How heavy a negative particle must be to bind to (K⁻, p)

Particle 1 is K⁻ with mass 1, and particle 3 is p with mass 1.901, in units of the kaon's mass. Particle 2 has particle 1's charge and a mass m ≤ 1. All are nonrelativistic point charges in continuous space, and with ħ = e = 1,
H = p₁²/2 + p₂²/(2m) + p₃²/3.802 − 1/r₁ − 1/r₂ + 1/r₁₂,
where r₁ and r₂ are measured from particle 3 and p₃ = −p₁ − p₂. H has a level below the 1s energy of (K⁻, p) exactly when m exceeds a critical mass m*. Enclose m*.

Bounds are rounded outwards (lower ones down, upper ones up), with the k from which M ≥ 0 rounded up and each k at which ⟨M⟩ = 0 down. The bounds on m* and their gap come from the printed numbers.

Scaling. The pair's reduced mass is 0.655291. In its Bohr units, with k = 0.655291/m, binding means that M = 0.655291p₁²/2 + k p₂²/2 + 0.344709p₃²/2 − 1/r₁ − 1/r₂ + 1/r₁₂ + ½ has a negative level.

No binding. M is linear in the inverse masses, so it is 0.655291 times a system with particle 3 fixed plus 0.344709 times one with particle 1 fixed, and k can be shared out between them. In the first, Cauchy–Schwarz gives 1/r₁₂ ≥ Π/d(r₂), where Π projects on particle 1's 1s state, in which r₁₂ has the mean d(r) = r + 1/r − (1/r + ½)exp(−2r). The zero-energy solution in 1/d − 1/r has no node at k = 1.58, and outside Π the energy is at least ⅜ − 1/3.16 > 0. In the second, particle 3's energy is at least the certified H₂⁺ curve, in which the zero-energy solution has no node at k = 1.39. So M ≥ 0 from k = 0.655291 × 1.58 + 0.344709 × 1.39 ≤ 1.515 on, and m* ≥ 0.4325.

Binding. A trial function has ⟨M⟩ < 0 for every k below the one at which ⟨M⟩ vanishes, and the largest such k is a generalized eigenvalue. That proves binding only if k ≥ 0.655291, since for m > 1 the pair (2, 3) would set the threshold. The functions are
ψ = P(Ω) exp(−r₁ − 0.225r₂ − 0.225r₁₂) + P(Ω) exp(−0.345r₁ − 0.9r₂ − 0.345r₁₂) + P(Ω − 1) exp(−r₁ − 0.011r₂ − 0.011r₁₂),
where each P(n) is any polynomial of degree n in r₁, r₂, r₁₂ (absent for n < 0).
Ω | terms | ⟨M⟩ = 0 at k | m* ≤ | ⟨r₁⟩ | ⟨r₂⟩ | seconds
0 | 2 | 0.3168 | none | 2.26 | 1.66 | 0.01
1 | 9 | 0.8154 | 0.8037 | 1.51 | 64.2 | 0.01
2 | 24 | 0.8457 | 0.7749 | 1.52 | 48.1 | 0.03
3 | 50 | 0.8586 | 0.7633 | 1.51 | 103 | 0.1
4 | 90 | 0.8598 | 0.7622 | 1.51 | 108 | 0.3
5 | 147 | 0.8610 | 0.7611 | 1.51 | 142 | 0.8
6 | 224 | 0.8613 | 0.7609 | 1.51 | 161 | 2
7 | 324 | 0.8616 | 0.7606 | 1.51 | 188 | 5
The mean distances are the trial function's. At Ω = 5, leaving out exp(−0.345r₁ − 0.9r₂ − 0.345r₁₂) gives k = 0.8581 and leaving out exp(−r₁ − 0.011r₂ − 0.011r₁₂) gives k = 0.8266.

So 0.4325 ≤ m* ≤ 0.7606, a gap of 43% of the upper end. For some real particles:
particle 2 | m | k | verdict
e⁻ | 0.001035 | 633 | doesn't bind
μ⁻ | 0.214 | 3.06 | doesn't bind
π⁻ | 0.2827 | 2.32 | doesn't bind
K⁻ | 1 | 0.655 | binds